The Hartree–Fock weight in H₂CGe, from energy moments

H₂CGe is planar (yz), with C–Ge in that order along the twofold axis z. It has C–H = 1.10 Å, C–Ge = 1.80 Å and ∠HCGe = 123°. Ĥ is the Coulomb Hamiltonian of 8 electrons (32 more are frozen) in 9 orbitals: 10a₁² 4b₂² 11a₁² 4b₁² of Hartree–Fock (RHF) in cc-pVDZ, and the 5 virtual combinations closest to the STO-3G space. Its rounded integrals define a finite-basis problem, not the continuum one. Energies are in mEh, with totals counted from E(RHF) = −2114.296 Eh. The Fock levels are 10a₁ −607 (51% on Ge), 4b₂ −558 (51% on C), 11a₁ −371 (72% on Ge), 4b₁ −298 (56% on C), 5b₂ 105 (96% on Ge), 5b₁ 194 (56% on Ge), 12a₁ 485 (51% on Ge), 13a₁ 665 (47% on C) and 6b₂ 674 (50% on H). Percentages are uncertified weights of orbitals on sets of like atoms and, below, of vectors in excitations i → a of the RHF determinant (only the largest are listed).

ψ is the lowest of 1408 ¹A₁ states (in C₂v), with energy E₀. Bound w = |⟨Φ|ψ⟩|², for the RHF determinant Φ, from its Lanczos coefficients a_k (diagonal) and b_k, which encode its energy moments, and a sharp floor under the second level. Bounds are rounded outwards. Widths are taken from the printed bounds; other table entries, intermediate steps and diagnostics use unrounded values.

As exceptions, (V/D)², the share of the variance and the share of the slack come from the printed numbers.

The second ¹A₁ level (74% 4b₁ → 5b₁), rounded down, is β = 221. A verified Cholesky factorization of Ĥ − β plus a rank-one term proves that only ψ lies below it (this step needs the whole matrix, and is not timed below). So w is Φ's whole weight below 221. These are the heaviest excitations in ψ, each with the norm V and mean energy D of its part of ĤΦ, and the first-order weight (V/D)² (all uncertified):
excitation | coupling V | energy D | (V/D)² | weight in ψ
4b₁² → 5b₁² | 108 | 501 | 0.046 | 0.026
11a₁ 4b₁ → 5b₁ 12a₁ | 109 | 955 | 0.013 | 0.0069
11a₁² → 5b₂² | 38 | 439 | 0.0075 | 0.0054
10a₁ 11a₁ → 5b₂² | 45 | 768 | 0.0034 | 0.0045
4b₂² → 6b₂² | 111 | 1703 | 0.0042 | 0.0034

Their V² make up 38% of the variance, b₁² = 322.66². With a₁ = 0, Cantelli's inequality gives w ≥ 221²/(221² + 322.66²) ≈ 0.319. Next, a₂ = 1499.84, so the Ritz values are 749.92 ∓ √(749.92² + 322.66²) = −66.47 and 1566.31. As E₀ is below the first, averaging (Ĥ − 1566.31)² in Φ gives w ≤ (322.66² + 1566.31²)/1632.78² ≈ 0.960 (Gauss). For the other side, the pivots of the Lanczos matrix minus β start from d₁ = −221, with d₂ = 1499.84 − 221 + 322.66²/221 = 1749.9. Closing the chain with a* = β + b₂²/d₂ = 221 + 655.74²/1749.9 = 466.7 makes β an eigenvalue, with the levels −118, 221 and 1863.5 (Gauss–Radau) and the lowest eigenvector (1, −0.3657, 0.4101). No spectrum with these moments has less weight below β (Chebyshev–Markov–Stieltjes), so w ≥ 1/(1 + 0.3657² + 0.4101²) ≈ 0.768.

Repeating this for 10 steps (16 ms to find a_k and b_k), the lowest levels also enclose E₀ (Lehmann, Ritz). The last column uses the uncertified w = 0.92398:
k | a_k | b_k | d_k | a* | E₀ ≥ | E₀ ≤ | w ≥ | w ≤ | width/(1 − w)
1 | 0 | 323 | −221 | −250 | −471.1 | 0 | 0.319 | 1 | 9.0
2 | 1500 | 656 | 1750 | 467 | −118.0 | −66.4 | 0.768 | 0.960 | 2.5
3 | 2031 | 1149 | 1564 | 1065 | −90.5 | −75.9 | 0.870 | 0.943 | 0.96
4 | 2566 | 1220 | 1501 | 1212 | −84.3 | −79.3 | 0.902 | 0.933 | 0.41
5 | 3213 | 1599 | 2001 | 1499 | −82.2 | −80.3 | 0.914 | 0.929 | 0.20
6 | 3425 | 1714 | 1926 | 1747 | −81.55 | −80.78 | 0.9195 | 0.9260 | 0.086
7 | 3968 | 1686 | 2221 | 1500 | −81.25 | −80.95 | 0.9220 | 0.9249 | 0.038
8 | 3566 | 1468 | 2066 | 1264 | −81.120 | −81.023 | 0.9232 | 0.9244 | 0.016
9 | 3136 | 1455 | 1873 | 1351 | −81.079 | −81.044 | 0.92372 | 0.92414 | 0.0055
10 | 3097 | 1432 | 1747 | 1395 | −81.066 | −81.052 | 0.92388 | 0.92406 | 0.0024

At k = 3, 74% of the slack is in the lower bound, whose spectrum puts 0.091 at 221. The true second level has 0.00022, and the heaviest excited levels have 0.015 at 418 (79% 4b₁² → 5b₁²), 0.0034 at 505 (56% 11a₁² → 5b₁²) and 0.0038 at 690 (38% 10a₁ → 12a₁), uncertified. Lowering β to 70 or −21 would leave w ≥ 0.725 or 0.306. Knowing E₀ = −81.06 would give Eckart's w ≥ 221/302.06 ≈ 0.731, and Gordon's w ≤ 1/(1 + (81.06/322.66)²) ≈ 0.941, and then [0.897, 0.930] at k = 2, [0.915, 0.926] at k = 3 and [0.9212, 0.9247] at k = 4.

Varying C–H, with new orbitals each time:
C–H | b₁ | a₂ | b₂ | β | w ≥ (Cantelli) | w at k = 2 | w later | heaviest excitation
1.00 Å | 319 | 1568 | 696 | 227 | 0.336 | [0.772, 0.964] | [0.9250, 0.9280] at k = 7 | 2.7% 4b₁² → 5b₁²
1.10 Å | 323 | 1500 | 656 | 221 | 0.319 | [0.768, 0.960] | [0.9220, 0.9249] at k = 7 | 2.6% 4b₁² → 5b₁²
1.30 Å | 332 | 1363 | 628 | 200 | 0.266 | [0.725, 0.950] | [0.9094, 0.9121] at k = 7 | 2.6% 4b₁² → 5b₁²
1.50 Å | 341 | 1233 | 640 | 159 | 0.178 | [0.627, 0.938] | [0.8845, 0.8881] at k = 7 | 2.6% 4b₁² → 5b₁²
1.80 Å | 352 | 1079 | 675 | 63 | 0.031 | [0.355, 0.919] | [0.8204, 0.8249] at k = 8 | 2.5% 4b₁² → 5b₁²

So w falls at each step from 1.00 Å to 1.80 Å.